⁴⁹Ca in the f7/2–p3/2–p1/2–f5/2 shell model with pairing and quadrupole forces

⁴⁹Ca is modelled as nine neutrons outside an inert ⁴⁰Ca core, in the finite basis of the orbits 0f7/2, 1p3/2, 1p1/2 and 0f5/2 at ε = 0, 2.1, 4 and 6.5 MeV. They interact only through pairing of time-reversed states, with G = 0.3 MeV (so that a J = 0 pair in one orbit gains (j + ½)G), and the force −0.12 MeV·(r₁r₂/b²)² P₂(cos θ₁₂) between distinct nucleons, for oscillator orbitals of length b. Bound the ground-state energy E, the lowest of 15,666 levels.

Bounds are rounded outwards (lower ones down, upper ones up). Gaps come from the printed numbers.

Some diagonal elements of the interaction V, in MeV:
f7/2–f7/2, J = 0, 2, 4, 6: −1.78, −0.27, 0.19, 0.19
f7/2–p3/2, J = 2…5: −0.36, 0.18, 0.12, 0.27
f7/2–p1/2, J = 3, 4: 0, 0
p3/2–p3/2, J = 0, 2: −1.09, 0.29
p3/2–p1/2, J = 1, 2: 0.49, 0.10
p1/2–p1/2, J = 0: −0.30
Between J = 0 pairs in f7/2, p3/2, p1/2, f5/2, V ≈ [−1.78, −1.46, −0.60, −1.12; −1.46, −1.09, −1.11, −0.85; −0.60, −1.11, −0.30, −1.10; −1.12, −0.85, −1.10, −1.46].

Average over all determinants of (f7/2)⁸ (p3/2)¹. Pair counts times means of the unrounded V are 28·0.0398 for f7/2–f7/2 and 8·0.1080 for f7/2–p3/2. With Σε = 2.1, this centroid gives E ≤ 4.08.

H is the sum over 36 pairs of V + (ε₁ + ε₂)/8, whose lowest eigenvalues are at least −3.803 (J = 0), −0.804 (J = 2), −0.406 (J = 4) and −0.293 (J = 2). So E ≥ 36·(−3.803) ≥ −136.91. By Sasaki's bound one pair state holds at most (9 − 1)/2 = 4 pairs, so filling the multiplets gives E ≥ 4·(−3.803) + 20·(−0.804) + 12·(−0.406) ≥ −36.17.

Minimizing ⟨H⟩ over two-body density matrices that obey necessary conditions gives a lower bound. Coupled to good angular momentum, the matrix has 94 entries. D, Q and G require ⟨O†O⟩ ≥ 0 for O = aa, a†a† and a†a, and T1 and T2 require ⟨O†O + OO†⟩ ≥ 0 for a†a†a† and a†a†a, in blocks labelled by the rank of O. Where a row's optimum clearly violates a block not yet imposed, one is named.
conditions | blocks, largest size | E ≥ | gap | violated eigenvalue | time
D | 7, 8 | −136.90 | 3188% | G(1): −4.3 | 20 ms
DQ | 14, 8 | −135.42 | 3154% | G(1): −3.5 | 40 ms
DG | 15, 13 | 0.34 | 62% | Q(2): −0.076 | 70 ms
DQG | 22, 13 | 0.56 | 57% | T2(3/2): −0.072 | 70 ms
+T1 | 31, 28 | 0.91 | 49% | T2(3/2): −0.022 | 0.2 s
+T2 | 41, 89 | 1.22 | 42% | – | 2 s
From above, Hartree–Fock (0.1 s) gives 4.02 and diagonalization (15,666 states, 0.8 s) gives 3.06. So 1.22 ≤ E ≤ 3.06 MeV, with the lower bound from the +T2 row, whose own certificate isn't printed. Gaps to that upper bound are shares of 4.39 MeV, the depth of V's lowest eigenvalue.

In the trial state, the DQG certificate's squares make up its gap of 2.50 MeV (G 84%, D 9%, Q 7%). Of its 8 G blocks, these matter most. Listed, from unrounded values, are the lowest eigenvalue at the DQ optimum, the MeV lost if the block is dropped, its squares' value in the trial state, and the main transitions in its leading square.
block | eigenvalue | loss | value | transitions
(3) | −3.50 | 2.1 | 0.57 | 32% p3/2→f7/2, 21% f7/2→f7/2, 17% f5/2→p1/2
(1) | −3.50 | 1.6 | 0.79 | 59% f7/2→f7/2, 26% f5/2→f5/2, 8% p3/2→p3/2
(2) | −3.50 | 0.74 | 0.50 | 32% p3/2→f7/2, 14% p1/2→p3/2, 14% f5/2→f7/2
(4) | −3.50 | 0.64 | 0.16 | 41% f5/2→p3/2, 34% p1/2→f7/2, 10% f5/2→f7/2
(5) | −3.50 | 0.025 | 0.08 | 36% p3/2→f7/2, 34% f5/2→f5/2, 23% f7/2→f7/2

The orbits' occupations (uncertified), and the number of pairs in the fullest J = 0 state, with I the total spin:
optimum | f7/2 | p3/2 | p1/2 | f5/2 | pairs | ⟨I²⟩
DQ | 4.00 | 2.00 | 1.00 | 2.00 | 36.00 | −621.3
DQG | 6.60 | 1.50 | 0.47 | 0.43 | 1.88 | 0.02
+T1 | 6.83 | 1.47 | 0.41 | 0.29 | 1.85 | 0.1
+T2 | 7.06 | 1.41 | 0.33 | 0.20 | 1.69 | 0.4
Hartree–Fock | 7.98 | 1.02 | 0.004 | 0.002 | 0.99 | 3.9
diagonalization | 7.54 | 1.29 | 0.10 | 0.08 | 1.17 | 3.8
The +T2 optimum is still no state, as an odd number of nucleons has ⟨I²⟩ ≥ 3/4.

The lowest level of each of these spins, with the same H, has these two lower bounds and upper bound:
I | DQG | +T2 | E ≤
1/2 | 0.57 | 1.23 | 3.77
3/2 | 0.68 | 1.40 | 3.06
5/2 | 0.91 | 1.75 | 5.50
7/2 | 1.26 | 2.30 | 3.84
9/2 | 1.72 | 3.08 | 5.92
11/2 | 2.31 | 4.08 | 6.48
13/2 | 3.03 | 5.29 | 8.44
These figures can't order I = 1/2, 5/2 or 7/2 against I = 3/2. Above the I = 3/2 level, I = 9/2 lies at 0.02 to 4.52, I = 11/2 lies at 1.02 to 5.08 and I = 13/2 lies at 2.23 to 7.04 MeV.